Bounds on the spin states of a linear bridge between two t₂g¹ ions

The cluster has eight orbitals and six electrons, with model parameters in eV:
- ion A: orbitals xz, yz and xy at ε = 1, with xy raised by 0.3; U = 6, J = 1
- ligand L: orbitals x and y at ε = 0; no interaction
- ion B: orbitals xz, yz and xy at ε = 1, with xy raised by 0.3; U = 6, J = 1
Each atom has Σ εᵢnᵢ + U Σ nᵢ↑nᵢ↓, plus Kanamori's (U − 5J/2)nᵢnⱼ − 2J Sᵢ·Sⱼ + J(c†ᵢ↑c†ᵢ↓cⱼ↓cⱼ↑ + h.c.) for each pair of its orbitals. The hopping −t Σσ (c†ᵢσ cⱼσ + h.c.) has t = 0.6 for A(xz)–L(x), A(yz)–L(y), B(xz)–L(x) and B(yz)–L(y).

E(S) is this finite model's lowest energy with total spin S, measured from 2 eV, the rounded minimum without hopping. Which spin is lowest, and how much of the Hilbert space does a proof need?

Bounds are rounded outwards (lower ones down, upper ones up, after a tiny safety margin that can shift even round values). Unless stated otherwise, differences and percentages come from the printed numbers.

Write n(s) for an atom with n electrons and spin s. The atomic multiplets used below are
- A: 1(1/2) at 1; 2(1) at 5; 2(0) at 7, 7.372 and 10.228; 3(1/2) at 15.256
- L: 0 for any filling
- B: 0(0) at 0; 1(1/2) at 1; 2(1) at 5; 2(0) at 7 and 7.372

Sort the states of spin S into classes by the multiplet on each atom, merging classes that differ by a symmetry of the bond pattern. If a state's parts have lengths xₖ, then ⟨H⟩ ≥ Σ fₖxₖ² − 2Σ τₖₗxₖxₗ, where fₖ is class k's atomic energy and τₖₗ, for l < k, is the norm of the hopping between two classes. So this comparison matrix's lowest eigenvalue bounds E(S) from below. H also conserves the parity of the electron count in each of {A(xz), L(x), B(xz)}, {A(yz), L(y), B(yz)}, A(xy) and B(xy), so each parity sector can have its own matrix, and E(S) is at least the least of their bounds. Numerically a lowest state lies in (even, even, even, even) for S = 0 and (odd, odd, even, even) for S = 1. There the matrix has 56 classes for S = 0 and 51 classes for S = 1, of which the table lists the main ones.

class | A L B | f | τ to earlier rows, S = 0 | τ to earlier rows, S = 1 | x² at the bound, S = 1 | true weight
1 | 1(1/2) 4(0) 1(1/2) | 0 | – | – | 0.878 | 0.908
2 | 2(1) 4(0) 0(0) | 3 | no such state | – | 0.010 | 0.003
3 | 2(1) 3(1/2) 1(1/2) | 4 | 1.04 to 1 | 1.04 to 1, 1.20 to 2 | 0.080 | 0.064
4 | 2(0) 4(0) 0(0) | 5 | – | no such state | – | –
5 | 2(0) 3(1/2) 1(1/2) | 6 | 0.849 to 1, 1.20 to 4 | 0.849 to 1 | 0.019 | 0.017
6 | 2(0) 3(1/2) 1(1/2) | 6.372 | 0.393 to 1 | 0.393 to 1 | 0.004 | 0.003
7 | 2(1) 2(0) 2(1) | 8 | 0.849 to 3 | 0.849 to 3 | 0.0009 | <10⁻⁵
8 | 2(1) 2(1) 2(1) | 8 | no such state | 1.34 to 3 | 0.002 | 0.002
9 | 2(0) 3(1/2) 1(1/2) | 9.228 | 0.453 to 1 | 0.453 to 1 | 0.002 | 0.002
10 | 2(1) 2(0) 2(0) | 10 | no such state | 0.849 to 3, 0.600 to 5 | 0.001 | 0.0004
11 | 2(1) 2(1) 2(0) | 10 | 0.600 to 3, 1.04 to 5 | 0.600 to 3, 0.849 to 5 | 0.0008 | <10⁻⁵
12 | 2(1) 2(1) 2(0) | 10.372 | 0.393 to 3, 1.04 to 6 | no such state | – | –
13 | 3(1/2) 2(0) 1(1/2) | 14.256 | 0.722 to 3, 0.481 to 5, 0.605 to 6, 0.0271 to 9 | 0.722 to 3, 0.481 to 5, 0.605 to 6, 0.0271 to 9 | 0.0005 | 0.0002
14 | 3(1/2) 2(1) 1(1/2) | 14.256 | 0.241 to 3, 0.590 to 5, 0.605 to 6, 0.0271 to 9 | 0.481 to 3, 0.590 to 5, 0.605 to 6, 0.0271 to 9 | 0.0003 | 0.0001
the rest | … | … | … | … | 0.001 | 0.0004

With their entries unrounded, the whole matrices' lowest eigenvalues are at least −0.441 and −0.487. Next, keep all states below a cut in f. Alone they give an upper bound. Keeping their coupling to the rest, whose own block is replaced by floors from its comparison matrix, gives a lower bound. For S = 1 the cuts keep 9, 87, 213 and 632 of 1512 states. The last row is a verified diagonalization, and the others took 15 s in all.

method | E(0) | E(1)
classes by charge alone | ≥ −0.731 | ≥ −0.753
classes by multiplet | ≥ −0.452 | ≥ −0.492
classes by multiplet and parity | ≥ −0.446 | ≥ −0.487
cut at 1 eV | [−0.446, 0.001] | [−0.487, 0.001]
cut at 6 eV | [−0.446, −0.253] | [−0.468, −0.263]
cut at 10 eV | [−0.430, −0.411] | [−0.442, −0.421]
cut at 16 eV | [−0.425, −0.422] | [−0.438, −0.433]
all states | [−0.4249, −0.4248] | [−0.4370, −0.4369]

For S = 1 the multiplet bound in the sector shown misses the last row's upper end by 0.0501 eV, or 11% of |E(1)|, which measures the gain from hopping. Making the true state's couplings between classes all negative accounts for 1% of the unrounded slack; that part is interference around loops of classes. The ground state is a triplet, as the same diagonalization puts the spins not shown at or above 3.71 eV, and the singlet is 12.0 to 12.2 meV higher. Given its upper bound, the rows down to the cut at 10 eV already exclude the other spin shown.

With every hopping scaled, the bound by multiplet and parity and a Lanczos vector give these brackets.

factor | E(0) | E(1) | width/|E(1)|
0.25 | [−0.02733, −0.02723] | [−0.02749, −0.02728] | 0.77%
0.5 | [−0.1098, −0.1083] | [−0.1124, −0.1091] | 3.0%
1.5 | [−1.019, −0.929] | [−1.200, −0.982] | 22%
2 | [−1.833, −1.633] | [−2.355, −1.737] | 36%